Twelve spin-polarized electrons on Haldane's sphere at 2l = 26 with gate-screened repulsion

N = 12 spin-polarized electrons share the 27 orbitals of one Landau level on a sphere, a finite shell with l = 13. That is one flux quantum above the value 2l = 2 N + 1 of the anti-Pfaffian ν = 1/2 state. With n_m the number of pairs of angular momentum 2l − m (m odd), and Haldane's pseudopotentials V_m as coefficients,
H = 0.2521 n₁ + 0.1086 n₃ + 0.0674 n₅ + 0.0484 n₇ + 0.0379 n₉ + 0.0313 n₁₁ + 0.027 n₁₃ + 0.024 n₁₅ + 0.0219 n₁₇ + 0.0204 n₁₉ + 0.0194 n₂₁ + 0.0187 n₂₃ + 0.0184 n₂₅.
These are the rounded values for 1/r − 1/√(r² + 16) (in units of e²/εℓ) in the n = 0 Landau level, with r the chord in magnetic lengths ℓ and radius √13. There is no neutralizing background. Bound the ground-state energy E.

Bounds are rounded outwards (lower ones down, upper ones up), and the certificate's constant down. Gaps come from the printed numbers, and the shares of the excess are rounded to sum to 100%.

The 13 numbers n_m ≥ 0 sum to 66. Spread evenly over the pair states they give 5.161, the mean energy of all 1.7×10⁷ states. The occupations 100001111100000001111100001 of the L_z orbitals give E ≤ 4.437. An unrestricted determinant (0.2 s) gives E ≤ 4.313. The best vector in 332,578 occupation states (33 s) gives E ≤ 4.067. Gaps to the best upper bound are given as shares of the 1.094 gained below that mean.

Minimizing ⟨H⟩ over mean n_m, under conditions that every state obeys, bounds E from below. The rank-k density multipole has the square G_k = 12 + 2 Σ R_k(m) n_m ≥ 0, where the 6j symbol in R_k(m) = 27(−1)^m{13 13 26−m; 13 13 k} makes it a polynomial in x = (26 − m)(27 − m)/364 − 1: R₁ = x, R₂ = (1092 x² + 3 x − 364)/725.
With G₁ alone, the minimum 2.734 has n₇ = 822/37 and n₉ ≈ 43.78, where R₁ ≈ 0.044, −0.159 and G₁ = 0. Dually, with rounded multipliers, every V_m ≥ 0.0461 + 0.0516 R₁, and Σ R_k n_m ≥ −6, so E ≥ 66·0.0461 − 6·0.0516 ≥ 2.733.
With G₁ and G₂ alone, the minimum 3.351 has n₅ ≈ 33.17, n₇ ≈ 17.06 and n₂₅ ≈ 15.77, where R₂ ≈ −0.392, −0.499, 0.984 and G₁ = G₂ = 0. Dually, again with rounded multipliers, every V_m ≥ 0.0598 + 0.0705 R₁ + 0.0291 R₂, so E ≥ 66·0.0598 − 6·0.0996 ≥ 3.349.
With G₁, …, G₃ alone, the minimum 3.737 has n₃ ≈ 14.05, n₅ ≈ 22.43, n₁₅ ≈ 25.36 and n₁₇ ≈ 4.16, where R₃ ≈ −0.433, −0.364, 0.314, 0.068 and G₁ = G₂ = G₃ = 0.
With G₁, …, G₄ alone, the minimum 3.802 has n₃ ≈ 18.54, n₅ ≈ 13.25, n₁₁ ≈ 5.02, n₁₃ ≈ 23.44 and n₂₅ ≈ 5.75, where R₄ ≈ −0.338, 0.111, 0.010, −0.285, 0.945 and G₁ = G₂ = G₃ = G₄ = 0.
Each row gives the bound, and the multipole that its minimum violates most, both from unrounded n_m.
conditions | E ≥ | gap | worst multipole | time
G_k, k ≤ 1 | 2.734 | 122% | G₂ = −51 | <1 ms
G_k, k ≤ 2 | 3.351 | 65% | G₃ = −45 | <1 ms
G_k, k ≤ 3 | 3.737 | 30% | G₄ = −17 | 1 ms
G_k, k ≤ 4 | 3.802 | 24% | G₁₁ = −11 | 1 ms
G_k, k ≤ 5 | 3.802 | 24% | G₁₁ = −11 | 2 ms
G_k, k ≤ 6 | 3.802 | 24% | G₁₁ = −11 | 2 ms
G_k, k ≤ 8 | 3.802 | 24% | G₁₁ = −11 | 2 ms
G_k, k ≤ 10 | 3.802 | 24% | G₁₁ = −11 | 3 ms
G_k, k ≤ 12 | 3.804 | 24% | G₁₄ = −11 | 6 ms
G_k, k ≤ 16 | 3.804 | 24% | G₂₂ = −0.024 | 10 ms
G_k, k ≤ 20 | 3.804 | 24% | G₂₂ = −0.024 | 20 ms
G_k, k ≤ 26 | 3.804 | 24% | all ≥ 0 | 20 ms
Onsager's choice, subtracting the potential's own multipole expansion, gives 1.933 (gap 195%).

A rounded certificate for the full linear program subtracts
0.0531 G₁ + 0.0355 G₂ + 0.016 G₃ + 0.0041 G₄ + 0.0001 G₁₄ + 0.0002 G₂₂
from H, leaving the constant −1.30800 and pair energies ≥ 0.07738. So E ≥ 66·0.07738 − 1.30800 ≥ 3.799. The best trial state's excess of 0.268 over that sits, by unrounded values, in n₁ (60%), G₃ (16%), G₂ (9%) and G₄ (7%), with the other 8% in smaller terms. The unrounded certificate, which isn't printed, proves the stronger 3.804.

For cubic O, O†O + OO† has no three-body part, so it constrains the n_m too. Its positivity for O = a†a†a† (T1: 35 blocks up to 5×5, 70 ms) gives 3.876 (gap 17%). Adding O = a†a†a (T2: 39 blocks up to 13×13, 0.2 s) gives 4.016 (gap 4.7%). In all, 4.016 ≤ E ≤ 4.067, with the lower bound from the run with T2, whose own certificate isn't printed.

The mean n_m for m ≤ 19 at each optimum, and the structure factor from all the unrounded n_m (uncertified):
m | x | spread evenly | linear program | + T1, T2 | best trial
1 | 0.79 | 9.59 | 0 | 2.03 | 2.62
3 | 0.52 | 8.84 | 18.83 | 16.23 | 15.04
5 | 0.27 | 8.09 | 12.44 | 8.58 | 8.20
7 | 0.04 | 7.33 | 0 | 4.09 | 5.45
9 | −0.16 | 6.58 | 0 | 5.78 | 6.59
11 | −0.34 | 5.83 | 10.90 | 7.92 | 7.14
13 | −0.50 | 5.08 | 13.22 | 7.31 | 6.07
15 | −0.64 | 4.32 | 4.77 | 4.80 | 4.53
17 | −0.75 | 3.57 | 0 | 2.53 | 3.38
19 | −0.85 | 2.82 | 0 | 1.72 | 2.71
G_k/12 for k = 1, …, 12, linear program: 0, 0, 0, 0, 0.40, 3.93, 0.70, 0.71, 0.88, 0.82, 0.002, 0.27.
+ T1, T2: 0.00, 0.06, 0.16, 0.35, 0.72, 2.17, 1.30, 0.94, 0.67, 0.46, 0.32, 0.25.
Best trial: 0.00, 0.06, 0.22, 0.40, 0.92, 1.65, 1.41, 0.93, 0.66, 0.47, 0.35, 0.31.

Adding ⟨H⟩ ≤ 4.068 (just above the upper bound) and extremizing each quantity proves that every ground state has 1.99 ≤ ⟨n₁⟩ ≤ 3.05, 12.67 ≤ ⟨n₃⟩ ≤ 17.03, 10.51 ≤ ⟨G₆⟩ ≤ 30.07 and G₁ ≤ 0.758. As L(L + 1) = 182 G₁, its angular momentum is L ≤ 11, out of a possible 90.